Casimir inequalities for the spin-(½, ½, 3/2, 3/2) Heisenberg ladder with alternating rungs

Each cell n ∈ ℤ has spins aₙ, bₙ, cₙ and dₙ of lengths ½, ½, 3/2 and 3/2 (ħ = 1), and

H = Σₙ [4 (aₙ·cₙ + bₙ·dₙ + cₙ·aₙ₊₁ + dₙ·bₙ₊₁) − 4 aₙ·bₙ + cₙ·dₙ].

Bound the ground-state energy per cell, e, in exact rationals by adding angular momenta.

Bounds and percentage ranges are rounded outwards (lower ends down, upper ends up), but a fraction's decimal after ≈ is rounded to the nearest. The gap and percentages come from the printed bounds.

Averaged over n, let x = ⟨aₙ·cₙ + bₙ·dₙ + cₙ·aₙ₊₁ + dₙ·bₙ₊₁⟩/4, y = ⟨aₙ·bₙ⟩ and z = ⟨cₙ·dₙ⟩, so that e = 16x − 4y + z. A block here is two groups of spins, with one coupling inside each and one between them. The pairs in a group of total length A add up to [A(A + 1) − Σs(s + 1)]/2, and groups of lengths A ≥ B have a scalar product in [−B(A + 1), AB]. A block's lowest level, averaged over its images under the lattice's symmetries, is a linear inequality on the means, and a linear program combines these.

Single bonds give x ≥ −5/4, y ≤ 1/4 and z ≥ −15/4, so e ≥ −20 − 1 − 15/4 = −99/4 = −24.75.

Blocks of three spins:
- a₂·(c₁ + c₂) ≥ −½×(3 + 1), so x ≥ −1 (the last optimum had −5/4).
- d₁·(b₁ + c₁) ≥ −3/2×(2 + 1), so x + z ≥ −9/2 (was −5).
Then e = 15x + (x + z) − 4y ≥ −15 − 9/2 − 1 = −41/2 = −20.5. An optimal point is x = −1, y = 1/4, z = −7/2.

Blocks of four spins:
- c₁·(a₁ + d₁ + a₂) ≥ −3/2×(5/2 + 1), so 2x + z ≥ −21/4 (was −11/2).
Then e = 14x + (2x + z) − 4y ≥ −14 − 21/4 − 1 = −81/4 = −20.25. An optimal point is x = −1, y = 1/4, z = −13/4. Such blocks of five or six gain nothing in x, y and z alone.

Bring in the uncoupled p = ⟨aₙ·dₙ + bₙ·cₙ + cₙ·bₙ₊₁ + dₙ·aₙ₊₁⟩/4, which must cancel in the end:
- With a₁ + c₁ of length 1 or 2, −4 b₁·(a₁ + c₁) + a₁·c₁ is at least −2 − 5/4 = −13/4 or −4 + 3/4 = −13/4, so x − 4y − 4p ≥ −13/4.
- With c₁ + d₁ of length 0, 1, 2 or 3, (c₁ + d₁)·(a₁ + b₁ + a₂ + b₂) + 3 c₁·d₁ is at least 0 − 45/4 = −45/4, −3 − 33/4 = −45/4, −6 − 9/4 = −33/4 or −8 + 27/4 = −5/4, so 4x + 3z + 4p ≥ −45/4.
Then e = (43/3)x + (1/3)(x − 4y − 4p) + (1/3)(4x + 3z + 4p) − (8/3)y ≥ −43/3 − 13/12 − 15/4 − 2/3 = −119/6 ≈ −19.8333. An optimal point is x = −1, y = 1/4, z = −17/6, p = 5/16.

Bring in the uncoupled q = ⟨aₙ·bₙ₊₁ + bₙ·aₙ₊₁⟩/2 and r = ⟨aₙ·aₙ₊₁ + bₙ·bₙ₊₁⟩/2, which must cancel in the end:
- Of the 12 choices of length for a₁ + b₁ + a₂ + b₂ and c₁ + d₁, 2 (c₁ + d₁)·(a₁ + b₁ + a₂ + b₂) + a₁·b₁ + a₁·a₂ + a₁·b₂ + b₁·a₂ + b₁·b₂ + a₂·b₂ + 3 c₁·d₁ is least at (0, 0), (1, 1), (2, 1) and (2, 2), the first giving 0 − 3/2 − 45/4 = −51/4, so 8x + 2y + 3z + 8p + 2q + 2r ≥ −51/4.
- With a₁ + c₁ + a₂ and b₁ + b₂ of lengths (½, 0), (½, 1), (3/2, 0), (3/2, 1), (5/2, 0) or (5/2, 1), −6 (b₁ + b₂)·(a₁ + c₁ + a₂) + 4 (a₁·c₁ + a₁·a₂ + c₁·a₂) + 3 b₁·b₂ is at least −45/4, −45/4, −21/4, −45/4, 19/4 or −29/4, so 8x − 12y − 12p − 12q + 7r ≥ −45/4.
- With a₁ + c₁ + a₂ of length ½, 3/2 or 5/2, 3 d₁·(a₁ + c₁ + a₂) + 5 (a₁·c₁ + a₁·a₂ + c₁·a₂) is at least −15/4 − 45/4 = −15, −45/4 − 15/4 = −15 or −63/4 + 35/4 = −7, so 10x + 3z + 6p + 5r ≥ −15.
- With b₁ + a₂ of length 0 or 1, −2 a₁·(b₁ + a₂) + b₁·a₂ is at least 0 − 3/4 = −3/4 or −1 + 1/4 = −3/4, so −2y + q − 2r ≥ −3/4.
Then e = (521/44)x + (3/22)(8x + 2y + 3z + 8p + 2q + 2r) + (1/4)(x − 4y − 4p) + (7/66)(8x − 12y − 12p − 12q + 7r) + (13/66)(10x + 3z + 6p + 5r) + (−2y + q − 2r) ≥ −521/44 − 153/88 − 13/16 − 105/88 − 65/22 − 3/4 = −3395/176 ≈ −19.2898. An optimal point is x = −1, y = 41/352, z = −497/176, p = 157/352, q = −35/176, r = 7/44.

All two-group blocks of up to six among seven consecutive spins (ordered a₁, b₁, c₁, d₁, a₂, …), with 10 unknowns, give e ≥ −2041/108 ≈ −18.8981 from 7 inequalities, a separate certificate that is not printed. The uncoupled p, q and r were picked with hindsight, by trying subsets of the means in this program's certificate.

From above, take products of blocks in which two groups at full length are coupled to their least total spin. The projection theorem gives the moments, and a bond between blocks has their product. Periods of 1 and 2 cells were searched.
- Single spins, repeated every cell: point a₁, d₁ up and b₁, c₁ down. Then x = −3/4, y = −1/4 and z = −9/4, so e ≤ −53/4 = −13.25.
- Pairs, repeated every cell: couple c₁ with a₁ to total spin 1, pointing up, so that ⟨a₁·c₁⟩ = −5/4, ⟨cᶻ₁⟩ = 5/4 and ⟨aᶻ₁⟩ = −1/4; likewise d₁ with b₁, pointing down. Then x = (−2×5/4 − 2×5/16)/4 = −25/32, y = −1/16 and z = −25/16, so e ≤ −221/16 = −13.8125.
- Up to five spins, repeated every two cells: couple c₁ + c₂ (spin 3) with a₁ + a₂ (spin 1) to total spin 2, pointing up, so that, for example, ⟨a₁·c₁⟩ = −1, ⟨cᶻ₁⟩ = 4/3 and ⟨aᶻ₁⟩ = −1/3; likewise d₁ + d₂ with b₁ + b₂, pointing down. Then x = (−6×1 − 2×4/9)/8 = −31/36, y = −1/9 and z = −16/9, so e ≤ −136/9 ≈ −15.1111.

Numerically, weighted clusters of 9 spins certify e ≥ −18.150 (0.3 s for the best cluster tried), and a matrix-product state of bond dimension 32 certifies e ≤ −17.609 (2 s). The gap between the rational bounds −2041/108 (from all two-group blocks) and −136/9 is 3.79, about 22% of |e| ≈ 17.609. By the numerical bounds, the rational lower bound's own error is 19 to 35% of that gap.

The matrix-product state has x = −0.9638, y = −0.1022, z = −2.5979, p = 0.5696, q = −0.1363 and r = 0.1889 (uncertified). Its excess over −3395/176, which includes its own error, is the sum of each inequality's slack times its multiplier:

inequality | slack | multiplier | product
x ≥ −1 | 0.0362 | 521/44 | 0.4286
8x + 2y + 3z + 8p + 2q + 2r ≥ −51/4 | 1.7035 | 3/22 | 0.2323
x − 4y − 4p ≥ −13/4 | 0.4166 | 1/4 | 0.1042
8x − 12y − 12p − 12q + 7r ≥ −45/4 | 0.8887 | 7/66 | 0.0943
10x + 3z + 6p + 5r ≥ −15 | 1.9304 | 13/66 | 0.3802
−2y + q − 2r ≥ −3/4 | 0.4403 | 1 | 0.4403

These products, from the rounded means, add up to 1.6799.

With coupling J on the z bonds, e = 16x − 4y + Jz. Leaving out the uncoupled pairs, the inequalities above give:

J | optimal x, y, z | e ≥
0 to 8 | −1, 1/4, −13/4 | −17 − (13/4)J
8 to 16 | −3/4, 1/4, −15/4 | −13 − (15/4)J